Ising model on the lattice of A15 chains, with J₁, J₂, J₄ and J₄′

The infinite lattice of A15 chains has sites (0,2,−1), (2,−1,0), (2,1,0), (0,2,1), (−1,0,2), (1,0,2), repeated with periods (4,0,0), (0,4,0) and (0,0,4), with metric R² = x² + y² + z². Each site has a spin σ = ±1, and H = Σ J σᵢσⱼ, counting each pair once, with couplings labelled by symmetry class.

class | R² | example | pairs per site
1 | 4 | (2,−1,0) to (2,1,0) | 1
2 | 6 | (2,1,0) to (0,2,1) | 4
4 | 16 | (−2,1,0) to (2,1,0), no site at its midpoint | 2
4′ | 16 | (2,−3,0) to (2,1,0), a site at its midpoint | 1

Bound the ground-state energy per site, E₀, for (J₁, J₂, J₄, J₄′) = (5, 4, 2, 3), (6, −1, −1, 6), (6, 1, −6, 4) and (1, 1, −1, 1).

With spatial averages C = ⟨σᵢσⱼ⟩, the energy per site is E = J₁C₁ + 4J₂C₂ + 2J₄C₄ + J₄′C₄′. An inequality that holds in every state of a small cluster can be averaged over all the cluster's symmetry images. That makes it a linear constraint on these moments in any configuration, periodic or not. Below, a, b, c, … are the values on a cluster's sites, in order, and brackets give the classes of their pairs. Each step adds a constraint that the last optimum violates, and minimizes E again. The steps were picked from a wider search, with the final certificate known.

For (5, 4, 2, 3), E = 5C₁ + 16C₂ + 4C₄ + 3C₄′. Term by term, E ≥ −28 at the moments (C₁, C₂, C₄, C₄′) = (−1, −1, −1, −1).
On the equilateral triangle a (2,1,0), b (0,2,1), c (1,0,2) [all pairs in class 2], ⟨(a+b+c)²⟩ = 3 + 6C₂ ≥ 1, as the sum is odd, so L₁ = 1 + 3C₂ ≥ 0. It was −2 at the last optimum; now linear programming gives E ≥ −52/3 at (−1, −1/3, −1, −1).
On the straight row a (2,−1,0), b (2,1,0), c (2,3,0) [ab, bc in class 1; ac in 4′], (a+b+c)² ≥ 1 gives L₂ = 1 + 2C₁ + C₄′ ≥ 0. It was −2; now E ≥ −37/3 at (0, −1/3, −1, −1).
On (−2,1,0), (2,1,0), (0,2,1) [ac, bc in 2; ab in 4], (a+b+c)² ≥ 1 gives L₃ = 1 + 2C₂ + C₄ ≥ 0. It was −2/3; now E ≥ −29/3 at (0, −1/3, −1/3, −1).
The certificate is E + 29/3 = (8/3)L₁ + (5/2)L₂ + 4L₃ + (1/2)(1 + C₄′), in which no term is negative. From above, a search of periodic cells suggests σ = −1 only at (1,0,−2), (1,4,−2), (−2,−1,0), (2,1,0), (2,3,0), (−2,5,0), (0,−2,1), (0,2,1), (3,0,2), (3,4,2), (0,−2,3), (0,2,3), with periods (4,0,4), (4,0,−4), (0,8,0) (24-site cell). Per cell 12 of 24, 64 of 96, 32 of 48 and 24 of 24 pairs are antiparallel, which matches the optimum, so E₀ = −29/3.
Relative to the ordering energy (a uniformly random configuration’s energy minus this one’s), 29/3, the gap went 190%, 79%, 28%, 0, and dropping one constraint reopens it to 55% (L₁), 52% (L₂) or 28% (L₃). For general couplings the multipliers are (4J₂ − 4J₄)/3 on L₁, J₁/2 on L₂, 2J₄ on L₃ and (2J₄′ − J₁)/2 on (1 + C₄′). Varying J₄′ alone, the proof holds for J₄′ ≥ 5/2. Below 5/2 the structure is beaten by σ = −1 only where 2x + y + z ≡ 0, 1, 3 mod 8 (12-site cell), with moments (−1/3, −1/3, −1/3, −1/3).

For (6, −1, −1, 6), E = 6C₁ − 4C₂ − 2C₄ + 6C₄′. With L₁ to L₃, E ≥ −12 at (0, 1, 1, −1).
On (2,−1,0), (2,1,0), (1,0,2) [ab in 1; ac, bc in 2], (a+b−c)² ≥ 1 gives L₄ = 1 + C₁ − 2C₂ ≥ 0. It was −1; now E ≥ −10 at (0, 1/2, 1, −1).
On the parallelogram a (1,0,2), b (2,1,0), c (−2,1,0), d (−3,0,2) [ab, cd in 2; bc in 4; da in 4′], one of a = b, b = c, c = d, d ≠ a must fail. Their failure rates obey 2(1 − C₂)/2 + (1 − C₄)/2 + (1 + C₄′)/2 ≥ 1, or L₅ = 2 − 2C₂ − C₄ + C₄′ ≥ 0. It was −1; now E ≥ −8 at (0, 1/2, 0, −1).
The certificate is E + 8 = 3L₂ + 2L₅ + (1 + C₄′). Take σ = −1 only at (−2,1,0), (2,1,0), (−2,3,0), (2,3,0), (0,−2,1), (0,2,1), (−1,0,2), (1,0,2), (−1,4,2), (1,4,2), (0,−2,3), (0,2,3), with periods (4,0,4), (4,0,−4), (0,8,0) (24-site cell). Per cell 12 of 24, 32 of 96, 16 of 48 and 24 of 24 pairs are antiparallel, and the moments are (0, 1/3, 1/3, −1), so E₀ = −8.
Relative to the ordering energy, 8, the gap went 50%, 25%, 0, and dropping one constraint reopens it to 75% (L₂) or 25% (L₅). The simpler choice of σ = −1 only where 2x + 3y + z ≡ 0, 1, 3 mod 8 (12-site cell) has moments (−1/3, 1/3, −1/3, −1/3), so the certificate's nonzero terms are L₅ = 4/3 and 1 + C₄′ = 2/3, and it lies 2·(4/3) + 2/3 = 10/3 above the lower bound.

For (6, 1, −6, 4), E = 6C₁ + 4C₂ − 12C₄ + 4C₄′. With L₁ to L₅, E ≥ −52/3 at (0, −1/3, 1, −1).
On the parallelogram a (−2,1,0), b (2,1,0), c (1,0,2), d (−3,0,2) [bc, da in 2; ab in 4; cd in 4′], one of a = b, b ≠ c, c ≠ d, d ≠ a must fail. Their failure rates obey (1 − C₄)/2 + 2(1 + C₂)/2 + (1 + C₄′)/2 ≥ 1, or L₆ = 2 + 2C₂ − C₄ + C₄′ ≥ 0. It was −2/3; now E ≥ −50/3 at (−1/3, −1/3, 1, −1/3).
On (−2,1,0), (2,1,0), (1,0,2) [bc in 2; ac in a further class 3, with R² = 14; ab in 4], (b+c−a)² ≥ 1 gives 1 + C₂ − C₄ − C₃ ≥ 0. On (−2,1,0), (2,1,0), (1,4,2) [bc in 3; ab in 4; ac in a further class 6, with R² = 22], (b+c−a)² ≥ 1 gives 1 − C₄ + C₃ − C₆ ≥ 0. On a (2,−1,0), b (2,3,0), c (0,2,1), d (−1,0,2), e (3,0,2) [ae, bc, cd in 2; ac, ad, be, ce in 3; ab, de in 4′; bd in 6], ⟨(a+b+c+d+e)²⟩ = 5 + 6C₂ + 4C₄′ + 8C₃ + 2C₆ ≥ 1, so 2 + 3C₂ + 2C₄′ + 4C₃ + C₆ ≥ 0. Adding these three with weights 5, 1 and 1 cancels C₃ and C₆ and leaves 8 + 8C₂ − 6C₄ + 2C₄′ ≥ 0, or L₇ = 4 + 4C₂ − 3C₄ + C₄′ ≥ 0. It was −2/3; now E ≥ −16 at (−2/3, −1/3, 1, 1/3).
The certificate is E + 16 = 3L₂ + L₇ + 9(1 − C₄). Take σ = −1 only at (1,0,−2), (3,0,−2), (1,4,−2), (3,4,−2), (−2,1,0), (2,1,0), (−2,3,0), (2,3,0), (0,−2,1), (4,−2,1), (0,2,1), (4,2,1), (1,0,2), (3,0,2), (1,4,2), (3,4,2), (0,−2,3), (4,−2,3), (0,2,3), (4,2,3), (−2,1,4), (2,1,4), (−2,3,4), (2,3,4), with periods (8,0,0), (0,8,0), (0,0,8) (48-site cell). Per cell 24 of 48, 96 of 192, 0 of 96 and 48 of 48 pairs are antiparallel, and the moments are (0, 0, 1, −1), so E₀ = −16.
Relative to the ordering energy, 16, the gap went 8.3%, 4.2%, 0, and dropping one constraint reopens it to 38% (L₂) or 4.2% (L₇). The simpler choice of σ = −1 only at (1,0,−2), (1,4,−2), (0,−2,−1), (0,2,−1), (2,1,0), (2,3,0), (0,−2,1), (0,2,1), (1,0,2), (1,4,2), (2,1,4), (2,3,4), with periods (4,0,0), (0,8,0), (0,0,8) (24-site cell) has moments (−1/3, 0, 1, −1/3), so the certificate's nonzero term is L₇ = 2/3, and it lies 2/3 above the lower bound.

For (1, 1, −1, 1), E = C₁ + 4C₂ − 2C₄ + C₄′. With L₁ to L₇, E ≥ −11/3 at (−2/3, −1/3, 1, 1/3).
On a (1,0,−2), b (0,2,−1), c (2,−1,0), d (−2,1,0), e (2,1,0), f (2,3,0), g (0,−2,1), k (0,2,1), l (4,2,1), m (−1,0,2), o (1,0,2), p (3,0,2), r (1,4,2), s (0,2,3), t (2,1,4), add these lines, whose means follow the arrows:
  3(bk + ce + ef + ks + mo + op) → 18C₁
  5(ek + eo + ko) + 3(ab + be + cg + co + dm + ep + fk + fr + km + lp + os + st) + 2(bf + cp + ms) → 57C₂
  −4(ao + de + et + gk + kl + or) → −24C₄
  5(bs + cf + mp) → 15C₄′
  bc + bm + cm + fp + fs + ps − (ak + do + eg + er + kt + lo) → 0, in class 3
Over 2¹⁵ states the least sum is −42, so L₈ = 14 + 6C₁ + 19C₂ − 8C₄ + 5C₄′ ≥ 0. It was −8/3; now E ≥ −29/9 at (−2/9, −1/3, 1, 1/3).
On the sites of L₈, add:
  bk + ce + ef + ks + mo + op → 6C₁
  4(ek + eo + ko) + ab + be + bf + cg + co + cp + dm + ep + fk + fr + km + lp + ms + os + st → 27C₂
  −3(ao + de + et + gk + kl + or) → −18C₄
  bs + cf + mp → 3C₄′
  bc + bm + cm + fp + fs + ps − (ak + do + eg + er + kt + lo) → 0, in class 3
  bp + cs + fm − (al + dr + gt) → 0, in class 6
Over 2¹⁵ states the least sum is −22, so L₉ = 22 + 6C₁ + 27C₂ − 18C₄ + 3C₄′ ≥ 0. It was −16/3; now E ≥ −19/6 at (−1/18, −1/9, 8/9, −8/9).
The certificate is E + 19/6 = (1/4)L₆ + (1/8)L₈ + (1/24)L₉. Take σ = −1 only at (−1,0,−2), (1,0,−2), (−1,4,−2), (1,4,−2), (0,−2,−1), (4,−2,−1), (−2,1,0), (2,1,0), (−2,3,0), (2,3,0), (0,−2,1), (4,−2,1), (0,2,1), (4,2,1), (−1,0,2), (1,0,2), (−1,4,2), (1,4,2), (4,−2,3), (4,2,3), (−2,1,4), (2,1,4), (−2,3,4), (2,3,4), with periods (8,0,0), (0,8,0), (0,0,8) (48-site cell). Per cell 24 of 48, 112 of 192, 8 of 96 and 44 of 48 pairs are antiparallel, and the moments are (0, −1/6, 5/6, −5/6), so E₀ = −19/6.
Relative to the ordering energy, 19/6, the gap went 16%, 1.8%, 0, and dropping one constraint reopens it to 5.3% (L₈) or 1.8% (L₉). Dropping just L₆ costs nothing. In this structure (4,6,5) and (0,2,1) and their periodic copies can each change at no cost, and no two share a term, so the residual entropy is at least (1/24) ln 2 per site.

The searches whose results were kept took 0.7 s.